³⁶Cl in Elliott's model with Majorana exchange, spin–orbit coupling and pairing: Casimir bounds

³⁶Cl is modelled as nine protons and eleven neutrons in the sd shell, a finite basis of six oscillator orbitals, outside ¹⁶O. In MeV,
H = −0.05 Q·Q − M − Σl·s − 0.4 P,
where Q = Σ √(16π/5) r²Y₂ is Elliott's quadrupole operator within the shell (oscillator length 1), M sums the exchange of positions over all pairs, Σl·s is the spin–orbit coupling, and P is isovector pairing, which has the eigenvalue 6 on one fully coherent L = S = 0 pair. Bound the ground-state energy E.

Bounds are rounded outwards (lower ones down, upper ones up). Gaps come from the printed numbers.

E is at least the sum of the terms' separate minima, which group theory bounds. Q·Q = 4C − 3L(L + 1) ≤ 4C, with the SU(3) Casimir C = λ² + μ² + λμ + 3λ + 3μ. The orbital symmetry is a Young diagram of 20 boxes, with at most four columns (for the four spin–isospin states), the first two holding at least 11. Its greatest C comes from giving its rows to orbitals (n_z, n_x, n_y) in an extreme order, with λ = Σ(n_z − n_x) and μ = Σ(n_x − n_y). For [4 4 4 4 3 1],
4·(2,0,0) + 4·(1,1,0) + 4·(1,0,1) + 4·(0,2,0) + 3·(0,1,1) + (0,0,2) = (16, 15, 9), so (λ, μ) = (1, 6) and C = 64.
M is fixed by the diagram, as pairs in a row minus pairs in a column: 27 − 41 = −14.
The four diagrams are:
diagram | quanta | (λ, μ) | C | M | −0.2 C − M
[4 4 4 4 3 1] | (16, 15, 9) | (1, 6) | 64 | −14 | 1.2
[4 4 4 4 2 2] | 4·(2,0,0) + 4·(1,1,0) + 4·(1,0,1) + 4·(0,2,0) + 2·(0,1,1) + 2·(0,0,2) = (16, 14, 10) | (2, 4) | 46 | −16 | 6.8
[4 4 4 3 3 2] | 4·(2,0,0) + 4·(1,1,0) + 4·(0,2,0) + 3·(1,0,1) + 3·(0,1,1) + 2·(0,0,2) = (15, 15, 10) | (0, 5) | 40 | −18 | 10
[4 4 3 3 3 3] | 4·(2,0,0) + 4·(1,1,0) + 3·(1,0,1) + 3·(0,2,0) + 3·(0,1,1) + 3·(0,0,2) = (15, 13, 12) | (2, 1) | 16 | −22 | 18.8

Next, l·s is 1 in d5/2, 0 in s1/2 and −3/2 in d3/2. Filling in that order with protons and with neutrons, Σl·s ≤ [6·1 + 2·0 + 1·(−3/2)] + [6·1 + 2·0 + 3·(−3/2)] = 6. The SO(5) quasi-spin Casimir gives P = (20 − v)(10 − v)/8 + [t(t + 1) − T(T + 1)]/2, when v nucleons of isospin t are unpaired. For T ≥ 1, its greatest values are 22 at (v, t, T) = (0, 0, 2), 18 at (2, 1, 1), 17 at (2, 0, 1), 16 at (2, 1, 2) and 12 at (4, 1, 1). Together, E ≥ 1.2 − 1·6 − 0.4·22 = −13.6 MeV.

The density-matrix conditions DQG (⟨O†O⟩ ≥ 0 for O quadratic in the nucleon operators) and T1, T2 (⟨O†O + OO†⟩ ≥ 0 for cubic O), averaged over isospin with ⟨T²⟩ ≥ 2, treat the terms together. The caps Q·Q ≤ 256, M ≤ −14, Σl·s ≤ 6 and P ≤ 22 can be added to them. Gaps to the best upper bound are shares of the quadrupole energy's cap, 12.8 MeV, and the relaxations' means are uncertified.
method | bound | gap | ⟨Q·Q⟩ | ⟨M⟩ | ⟨Σl·s⟩ | ⟨P⟩ | time
separate minima | ≥ −13.60 | 62% | – | – | – | – | –
DQG | ≥ −12.95 | 57% | 290.33 | −12.17 | 1.34 | 23.15 | 50 ms
DQG, caps | ≥ −10.19 | 35% | 244.48 | −14.00 | 3.23 | 21.83 | 60 ms
DQG, T1, T2 | ≥ −12.18 | 51% | 293.47 | −12.17 | 1.06 | 21.53 | 0.7 s
DQG, T1, T2, caps | ≥ −9.69 | 31% | 240.02 | −14.00 | 3.37 | 20.78 | 0.9 s
Hartree–Fock | ≤ −3.35 | – | 204.35 | −14.11 | 1.85 | 13.48 | 0.1 s
diagonalization | ≤ −5.69 | – | 237.20 | −14.09 | 1.82 | 15.26 | 80 ms

The DQG optimum exceeds Q·Q's cap by 34.33, M's cap by 1.83 and P's cap by 1.15. Adding one cap alone raises its bound to −12.06 for Q·Q, −10.19 for M and −12.76 for P, and the other changes nothing to these digits. With T1 and T2, the optimum exceeds Q·Q's cap by 37.47 and M's cap by 1.83. Bounding only the mean of T² admits states of lower isospin, for which these caps needn't hold. In the best trial state, the terms fall short of their caps by 0.05·(256 − 237.20) ≈ 0.94 MeV (Q·Q), 1·(−14 − (−14.09)) ≈ 0.09 MeV (M), 1·(6 − 1.82) ≈ 4.18 MeV (Σl·s) and 0.4·(22 − 15.26) ≈ 2.70 MeV (P). In all, −9.69 ≤ E ≤ −5.69 MeV, with the lower bound from the row for DQG, T1, T2 and caps, whose own certificate isn't printed. Since no other term can pass its cap, the ground state has ⟨Q·Q⟩ ≥ (5.69 − 1·(−14) − 1·6 − 0.4·22)/0.05 ≥ 97.